A one-dimensional cluster A₂B with contact forces

The real line holds two bosons A of mass 3 and one particle B of mass 4. H = Σpᵢ²/2mᵢ + Σgᵢⱼδ(xᵢ − xⱼ) over three pairs (ħ = 1), where g(AA) = −1 and g(AB) = −2. Is A₂B stable, and where is the bottom E of its spectrum?

Decimal bounds, including those on the margin of stability, are rounded outwards (lower ones down, upper ones up). Percentages come from the printed bounds.

A pair of reduced mass μ has the cusp exp(−κ|x|), with κ = −μg: κ(AA) = 1 × 3/2 = 3/2 and κ(AB) = 2 × 12/7 = 24/7. So A₂ is bound at −½ × 3/2 × 1 = −3/4 and AB is bound at −½ × 24/7 × 2 = −24/7.

Hall–Post: the internal kinetic energy is the sum of the pairs' relative ones with weights (mᵢ + mⱼ)/10, and each weight divides that pair's energy. That gives E ≥ −(3/4)/(3/5) − 2 × (24/7)/(7/10) = −2165/196 ≥ −11.0460.

Barta: E is at least the least Hψ/ψ of any positive ψ. The product ψ of the three cusps cancels every δ, and decays in each gap at the rate a = Σκ of the pairs spanning it. With vᵢ = −∂ᵢ ln ψ/mᵢ, the two orderings up to reflection have
ordering | a | v | Hψ/ψ = −Σ½mv² | probability
AAB | 69/14, 48/7 | −23/14, −9/14, 12/7 | −1587/392 − 243/392 − 288/49 = −2067/196 | 23/39
ABA | 69/14, 69/14 | −23/14, 0, 23/14 | −1587/392 − 1587/392 = −1587/196 | 16/39
The least value, in AAB, proves E ≥ −2067/196 ≥ −10.5460. The probabilities go as 1/Πa, halved for ABA with no separate mirror image, and averaging gives E ≤ −3473/364 ≤ −9.5412.

The v need not be a gradient. Squaring ∂ᵢ + mᵢvᵢ proves E ≥ −max Σ½mv² whenever the separation speeds of two neighbours, before and after their exchange, add up to at least −2g: 2 for AA and 4 for AB. The optimum rounds to this, with v reversed and negated in mirror images.
ordering | v | Σ½mv²
AAB | −1.58, −0.58, 1.63 | 9.563
ABA | −1.79, 0, 1.79 | 9.6123
In AAB, for instance, AA has 2 × 1 = 2 and AB has 2.21 + 1.79 = 4 with ABA. Hence E ≥ −9.6123.

For an upper bound, let the rate in a gap depend freely on the two groups that it separates: a = 5 for A–AB and 6.7 for B–A₂.
ordering | probability | v | Σ½mv² | contacts Σga
AAB | 0.5988 | −5/3, −17/30, 1.675 | 10.26 | −5 − 13.4 = −18.4
ABA | 0.4012 | −5/3, 0, 5/3 | 8.333 | −10 − 10 = −20
The unrounded entries give E ≤ −9.5551, and sums of 3, 8 and 24 such functions, with identical particles told apart and then symmetrized, give −9.5630, −9.5652 and −9.5654 (0.36 s).

Against E ≤ −9.5654, relative gaps are 15% for Hall–Post, 10% for Barta and 0.17% for the unrounded v, whose bound is −9.5816 (5 ms). Uncertified, the optimum's multipliers (and the trial state) give probability 0.622 (0.609) to AAB and 0.378 (0.391) to ABA, while ⟨δ⟩ is 2.96 (3.01) for AA and 4.05 (4.03) for AB.

Thresholds are −24/7 for A + AB and −3/4 for B + A₂. So A₂B is stable, by at least 6.1368 and at most 6.1531, against A + AB.